Frustrated array of π junctions on the square lattice with diagonals: moment bootstrap

On the infinite square lattice with diagonals (both diagonals of every square are bonds), each site has a phase θ and an integer charge n = −i∂/∂θ. A site has 4 side bonds and 4 diagonal bonds. With θ_ij = θ_i − θ_j,
H = ½ Σ n_i² + 0.2 Σ_side cos θ_ij + 0.2 Σ_diagonal cos θ_ij.
Bound the ground-state energy per site, e.

Bounds and proved ranges are rounded outwards (lower ends down, upper ends up). Gaps come from the rounded bounds.

A first lower bound is an uncertainty relation. Let C + iS = −0.2 Σ_side exp i(θ − θ_j) − 0.2 Σ_diagonal exp i(θ − θ_j) around a site, so that C² + S² ≤ 2.56. For A = n − i(1/2)S, A†A ≥ 0 reads n² ≥ ½C − ¼S². A site's energy is at least ½n² − ½C ≥ (1/8)C² − ¼C − 0.32, so e ≥ −0.445.

Trial states give the upper bounds −0.0330 from a mean-field product with |⟨exp iθ⟩| = 0.60; −0.0412 from a product of clusters of 4 sites.

The bootstrap works with the moments of a large periodic lattice's ground state, which stays a ground state when averaged over the space group, complex conjugation, the global phase and (θ, n) → (−θ, −n). Let 1 be a neighbour of site 0 across a side bond and 2 be a neighbour across a diagonal bond, with a prime for another such neighbour, and average over the choices. Products are Weyl-ordered. Then
e = ½⟨n²⟩ + 0.4⟨cos(θ₀ − θ₁)⟩ + 0.4⟨cos(θ₀ − θ₂)⟩.
Minimizing this under constraints that the ground state obeys gives a lower bound. For any operators O, the matrix ⟨O†O′⟩ is positive (positivity), and ⟨[H, O]⟩ = 0 (stationarity). As no O can lower the energy, the matrix G(O, O′) = ½⟨O†[H, O′] + O′†[H, O]⟩ is positive too (stability). For example,
⟨[H, n₀ exp i(θ₀ − θ₁)]⟩ = 0.1 + 0.3⟨cos(θ₁ − θ₁′)⟩ + 0.4⟨cos(θ₁ − θ₂)⟩ − ⟨n₀n₁ cos(θ₀ − θ₁)⟩ + ⟨n₀² cos(θ₀ − θ₁)⟩ − 0.1⟨cos(2θ₀ − 2θ₁)⟩ − 0.3⟨cos(2θ₀ − θ₁ − θ₁′)⟩ − 0.4⟨cos(2θ₀ − θ₁ − θ₂)⟩ = 0
⟨[H, n₀ exp i(θ₀ − θ₂)]⟩ = 0.1 + 0.4⟨cos(θ₁ − θ₂)⟩ + 0.3⟨cos(θ₂ − θ₂′)⟩ − ⟨n₀n₂ cos(θ₀ − θ₂)⟩ + ⟨n₀² cos(θ₀ − θ₂)⟩ − 0.1⟨cos(2θ₀ − 2θ₂)⟩ − 0.4⟨cos(2θ₀ − θ₁ − θ₂)⟩ − 0.3⟨cos(2θ₀ − θ₂ − θ₂′)⟩ = 0
G(n, n) = −0.4⟨cos(θ₀ − θ₁)⟩ − 0.4⟨cos(θ₀ − θ₂)⟩
G(exp(iθ), exp(iθ)) = 1/2
G(n exp(iθ), n exp(iθ)) = 1/8 + (3/2)⟨n²⟩ − 0.4⟨cos(θ₀ − θ₁)⟩ − 0.4⟨cos(θ₀ − θ₂)⟩
G(exp(iθ), n exp(iθ)) = 1/4 + ⟨n²⟩

The first rung is positivity for the operators 1, n₀, and n_j and exp ±iθ_0j for the 8 neighbours j of site 0. Later rungs add stationarity and stability, which grow with the moments in use, and these groups of operators (not counting any that the first rung has):
phases (25 operators): exp iθ within two steps
doubles (16 operators): exp 2iθ_ij on bonds at site 0
kicks (50 operators): exp iθ_i times 1, n_i, n_j or exp iθ_ij on the same bonds
currents (32 operators): n_i exp ±iθ_ij there
Each dual certificate is checked in interval arithmetic. Its residual is controlled by a priori bounds from ⟨n²⟩ ≤ 1.7, which holds because e is at most the energy of n = 0.

Each row keeps the earlier constraints. Where there was a choice, the first column shows the gap that each candidate would leave, and the best was taken. Gaps to −0.0412 are relative to the best trial state's gain over the state n = 0, which is 0.0412.
gap if added | added | moments | largest matrix | e ≥ | gap | seconds (other candidates excluded)
– | first rung | 19 | 26 | −0.1511 | 267% | 0.01
phases 267%, doubles 240%, kicks 149%, currents 150%, stationarity 267%, stability 267% | kicks | 68 | 50 | −0.1024 | 149% | 0.03
phases 140%, doubles 149%, currents 149%, stationarity 143%, stability 148% | phases | 98 | 66 | −0.0989 | 140% | 0.05
doubles 140%, currents 140%, stationarity 135%, stability 138% | stationarity | 98 | 66 | −0.0969 | 135% | 0.05
doubles 135%, currents 135%, stability 129% | stability | 579 | 66 | −0.0945 | 129% | 0.6
doubles 129%, currents 121% | currents | 579 | 66 | −0.0910 | 121% | 1
– | doubles | 724 | 74 | −0.0906 | 120% | 1
The last rung has 87 stationarity equations. Its gap is 134% without stability, 133% without kicks, 133% without phases, 129% without currents, 125% without stationarity and 121% without doubles.

Some optimal moments of the first and last rungs follow. They are uncertified, and quantities at an optimum use their unrounded values. Extremizing a moment on the last rung, with the energy held below the best trial state's, proves a range for it. A dash marks a first-rung moment that isn't in e.
moment | first rung | last rung | proved range
⟨n²⟩ | 0.14 | 0.20 | 0.04 to 0.40
⟨cos(θ₀ − θ₁)⟩ | −0.09 | −0.06 | −0.23 to 0.04
⟨cos(θ₀ − θ₂)⟩ | −0.46 | −0.41 | −0.57 to −0.02
⟨n₀n₁⟩ | – | −0.004 | −0.14 to 0.12
⟨cos(2θ₀ − 2θ₁)⟩ | – | 0.06 | −0.18 to 0.18
At the last optimum, G(exp(iθ), n exp(iθ))² ≤ G(exp(iθ), exp(iθ)) G(n exp(iθ), n exp(iθ)) reads 0.446² ≤ 0.500 × 0.608. In all, −0.0906 ≤ e ≤ −0.0412. Fitted to the last rung's moments, the operator A ≈ n₀ + 0.14i Σ_side sin θ_0j + 0.22i Σ_diagonal sin θ_0j − 0.0009i Σ_side sin 2θ_0j + 0.018i Σ_diagonal sin 2θ_0j has ⟨A†A⟩ = 0.0011 before rounding, against 0.20 for its first term alone, so its square is a nearly tight constraint.

With kicks, phases, stationarity, stability and currents added, at other Josephson couplings:
factor | e ≥ | trial state's e | ⟨n²⟩
1/4 | −0.0049 | −0.0017 | 0.006 to 0.029
1/2 | −0.022 | −0.006 | 0.01 to 0.15
2 | −0.312 | −0.247 | 0.22 to 0.61
4 | −0.867 | −0.786 | 0.51 to 0.84